Weighted clusters for the spin-1/2 XXZ model on the bilayer triangular lattice, J = (1, 0.5), Δ = 1.5

Spins 1/2 sit on the infinite bilayer triangular lattice. Its 2D cell has two sites (A1, A2), and A1(1,0) is A1 shifted by (1,0) cells. Each cell's seven bonds form two symmetry classes:
class 1, J₁ = 1: A1–A1(1,0), A1–A1(0,1), A1–A1(1,−1), A2–A2(1,0), A2–A2(0,1), A2–A2(1,−1) (in a layer, making separate nets)
class 2, J₂ = 0.5: A1–A2 (rungs, making dimers)
H = Σ J (SˣᵢSˣⱼ + SʸᵢSʸⱼ + Δ SᶻᵢSᶻⱼ) counts each bond once, with Δ = 1.5 and ħ = 1. Bound the ground-state energy per site, e.

Bounds are rounded outwards (lower ones down, upper ones up), and a tiny safety margin can shift even round values. Unless stated otherwise, gaps and percentages come from the printed numbers.

Let t₁, t₂ be the means of ⟨SˣSˣ + SʸSʸ⟩ over each class and z₁, z₂ those of ⟨SᶻSᶻ⟩ over each class. Then e = 3t₁ + 0.25 t₂ + 4.5 z₁ + 0.375 z₂. One bond splits by its total Sᶻ, with levels −0.875, 0.125, 0.375 in class 1; −0.4375, 0.0625, 0.1875 in class 2. Term by term, e ≥ −3 × 0.875 − (1/2) × 0.4375 > −2.8438.

Any state bounds e from above. These repeat a unit along the given cell vectors, perhaps with commuting or disjoint gates on top, so that interval arithmetic can evaluate them on the infinite lattice.
optimized unit | repeated by | e ≤
six unentangled spins | (1,1) (1,−2) | −0.5556
six spins with 21 commuting gates exp(−iθSᶻSᶻ), one a bond, in local axes | (1,1) (1,−2) | −0.6716
two 12-site clusters | (3,0) (2,−4) | −0.6394
two 12-site clusters joined by six 4-site gates | (3,0) (2,−4) | −0.6732

For Anderson's cluster bound, spread one cell's total couplings, 6 for t₁, 0.5 for t₂, 9 for z₁ and 0.75 for z₂, over the matching terms in a cluster, to make an operator W. Averaged over its symmetry copies, ⟨W⟩ = 2e in the ground state, so e ≥ λ/2 for its lowest eigenvalue λ. The weights can be tuned, and other terms added with weights that cancel over equivalent places, since neither changes that average. These are six of 42 clusters tried with tuned weights, each the best trade-off of bound and simplicity in its size range, except V, picked as a weaker contrast:
I, a class-1 bond with three of its ten neighbours: A1, A1(1,0), A2, A1(0,1), A1(1,−1)
II, A1 with six of its seven neighbours: A1, A1(−1,0), A1(0,−1), A1(−1,1), A1(0,1), A1(1,−1), A2
III, A1 with its seven neighbours: A1, A2, A1(1,0), A1(−1,0), A1(0,1), A1(0,−1), A1(1,−1), A1(−1,1)
IV, a class-1 bond with its ten neighbours: A1, A1(1,0), A1(0,1), A1(1,−1), A2, A2(1,0), A1(−1,0), A1(2,0), A1(0,−1), A1(1,1), A1(−1,1), A1(2,−1)
V, a class-1 triangle with six of its twelve neighbours and three further sites: A1, A1(1,0), A1(0,1), A1(1,1), A1(1,−1), A1(−1,1), A2, A2(1,0), A2(0,1), A2(1,1), A2(1,−1), A2(−1,1)
VI, a class-1 bond with its ten neighbours and two further sites: A1, A1(1,0), A1(0,1), A1(1,−1), A2, A2(1,0), A2(0,1), A2(1,−1), A1(−1,0), A1(2,0), A1(0,−1), A1(1,1), A1(−1,1), A1(2,−1)

The table has certified lower bounds on e, with the number of free weights in brackets. The gap is from a row's best bound to the best trial state's energy, relative to that energy's magnitude, 0.6732.
cluster | sites | bonds by class | equal weights | tuned weights | added pair terms | added four-site terms | gap | seconds
I | 5 | 5+1 | −1.2574 | −0.9526 (4) | −0.9373 (6) | −0.9248 (10) | 37% | <0.1
II | 7 | 9+1 | −1.1027 | −0.8547 (8) | −0.8536 (16) | −0.8167 (122) | 21% | 0.4
III | 8 | 12+1 | −1.0460 | −0.8052 (2) | none free | −0.8047 (3) | 20% | 0.4
IV | 12 | 20+2 | −1.0262 | −0.7903 (12) | −0.7780 (30) | not run | 16% | 3
V | 12 | 18+6 | −0.9130 | −0.8918 (4) | −0.8918 (6) | −0.8916 (89) | 32% | 3
VI | 14 | 24+4 | −0.9806 | −0.7898 (16) | −0.7758 (46) | not run | 15% | 29
On VI, tuned weights close 62% of the gap from −0.9806 and added pair terms 4.6%. The 8 sites of III beat the 12 of V by 0.0869.

Number the sites of IV from 1 to 12. Each row's terms share its weight evenly.
for | terms | equal weight | mean in a ground state of that W | tuned weight
t₁ | 1–2 | 0.3 | −0.254 | 0.75
t₁ | 1–3, 1–4, 2–3, 2–4 | 1.2 | −0.062 | 1.97
t₁ | 1–7, 2–8 | 0.6 | −0.043 | 0.78
t₁ | 1–9, 1–11, 2–10, 2–12 | 1.2 | −0.066 | 1.56
t₁ | 3–10, 3–11, 4–9, 4–12 | 1.2 | −0.256 | 0.5
t₁ | 5–6 | 0.3 | −0.387 | 0
t₁ | 7–9, 7–11, 8–10, 8–12 | 1.2 | −0.267 | 0.44
t₂ | 1–5, 2–6 | 0.5 | −0.206 | 0.5
z₁ | 1–2 | 0.45 | −0.147 | 1.18
z₁ | 1–3, 1–4, 2–3, 2–4 | 1.8 | −0.032 | 3.07
z₁ | 1–7, 2–8 | 0.9 | −0.023 | 1.05
z₁ | 1–9, 1–11, 2–10, 2–12 | 1.8 | −0.031 | 2.11
z₁ | 3–10, 3–11, 4–9, 4–12 | 1.8 | −0.150 | 0.83
z₁ | 5–6 | 0.45 | −0.212 | 0
z₁ | 7–9, 7–11, 8–10, 8–12 | 1.8 | −0.158 | 0.76
z₂ | 1–5, 2–6 | 0.75 | −0.132 | 0.75
Equal weights let t₁ be −0.387 on 5–6 but −0.043 on the equivalent 1–7. Tuning gives these two terms the weights 0 and 0.39, and both means become −0.123 in a mixture of the tuned W's lowest states. For total Sᶻ = 0, 1, 2, 3, 4, W's lowest levels are −1.5801, −1.5808, −1.5628, −1.5188, −1.4640, and no other sector goes below the least of them. With these rounded weights, interval Cholesky factorization proves W ≥ −1.5809, so e ≥ −0.7905. The table's −0.7903 comes from a separate certificate, with the weights tuned to seven decimals.

That optimum still tells apart operators that the lattice makes equivalent. Added terms equalize the sets (a), (b) and (c) in turn, each the best of up to four tried, using seven of the 18 further free weights.
set | added terms | mean just before its turn | weight
(a) | SˣSˣ + SʸSʸ on 1–8, 2–7 | −0.022 | 0.21
(a) | SˣSˣ + SʸSʸ on 3–9, 3–12, 4–10, 4–11 | −0.060 | −0.1
(a) | SˣSˣ + SʸSʸ on 9–12, 10–11 | −0.097 | −0.11
(b) | Sᶻ₁Sᶻ₈, Sᶻ₂Sᶻ₇ | −0.030 | 0.24
(b) | Sᶻ₃Sᶻ₁₂, Sᶻ₄Sᶻ₁₀, Sᶻ₃Sᶻ₉, Sᶻ₄Sᶻ₁₁ | −0.052 | −0.09
(b) | Sᶻ₉Sᶻ₁₂, Sᶻ₁₀Sᶻ₁₁ | −0.072 | −0.15
(c) | SˣSˣ + SʸSʸ on 1–6, 2–5 | 0.070 | −0.02
(c) | SˣSˣ + SʸSʸ on 3–5, 3–6, 4–5, 4–6 | 0.033 | −0.21
(c) | SˣSˣ + SʸSʸ on 5–7, 6–8 | 0.053 | 0.12
(c) | SˣSˣ + SʸSʸ on 5–9, 5–11, 6–10, 6–12 | 0.072 | 0.11
The 16 earlier weights are now 0.77, 1.91, 0.9, 1.6, 0.39, 0.04, 0.39, 0.5, 1.33, 3.19, 0.96, 2.02, 0.91, 0.01, 0.58, 0.75. With this rounding, W ≥ −1.5652, so e ≥ −0.7826, a gain of 0.0079. With unrounded weights, the three steps bring 45%, 35% and 20% of the gain. The table's −0.7780 comes from a separate certificate, with all 30 free weights tuned to seven decimals.

The best lower bound is the table's entry for VI with added pair terms, whose certificate isn't printed. So −0.7758 ≤ e ≤ −0.6732, which is 0.1176 to 0.2202 below the unentangled state's −0.5556. Diagonalizing 16 sites with periods (3,−2) (1,2) gives an uncertified −0.6329, which the upper bound rules out for the infinite lattice.
uncertified mean | optimum of cluster VI | best trial state | difference × coefficient in e
t₁ | −0.1213 | −0.0991 | 0.0666
t₂ | −0.1587 | −0.0775 | 0.0203
z₁ | −0.0728 | −0.0707 | 0.0095
z₂ | −0.1184 | −0.1022 | 0.0061
The last column adds up to 0.1025, which differs from cluster VI's gap of 0.1026 owing to rounding.

Retuning cluster IV, without added terms, at other values of Δ gives these bounds, beside its uncertified means:
Δ | e ≥ | t₁ | t₂ | z₁ | z₂
0 | −0.4945 | −0.14 | −0.28 | −0.04 | −0.05
0.5 | −0.5706 | −0.14 | −0.24 | −0.05 | −0.06
1 | −0.6706 | −0.13 | −0.19 | −0.07 | −0.10
2 | −0.9201 | −0.12 | −0.16 | −0.08 | −0.14
2.5 | −1.0552 | −0.11 | −0.16 | −0.08 | −0.16
3.5 | −1.3350 | −0.10 | −0.15 | −0.08 | −0.18
Used as a trial state at another Δ, the original ground state has energy e + (3z₁ + 0.25 z₂)(Δ − 1.5), which can't be below that row's bound. Since e ≤ −0.6732, Δ = 3.5 gives 3z₁ + 0.25 z₂ ≥ (−1.3350 + 0.6732)/2 ≥ −0.331 and Δ = 0 gives 3z₁ + 0.25 z₂ ≤ (−0.4945 + 0.6732)/(−1.5) ≤ −0.119.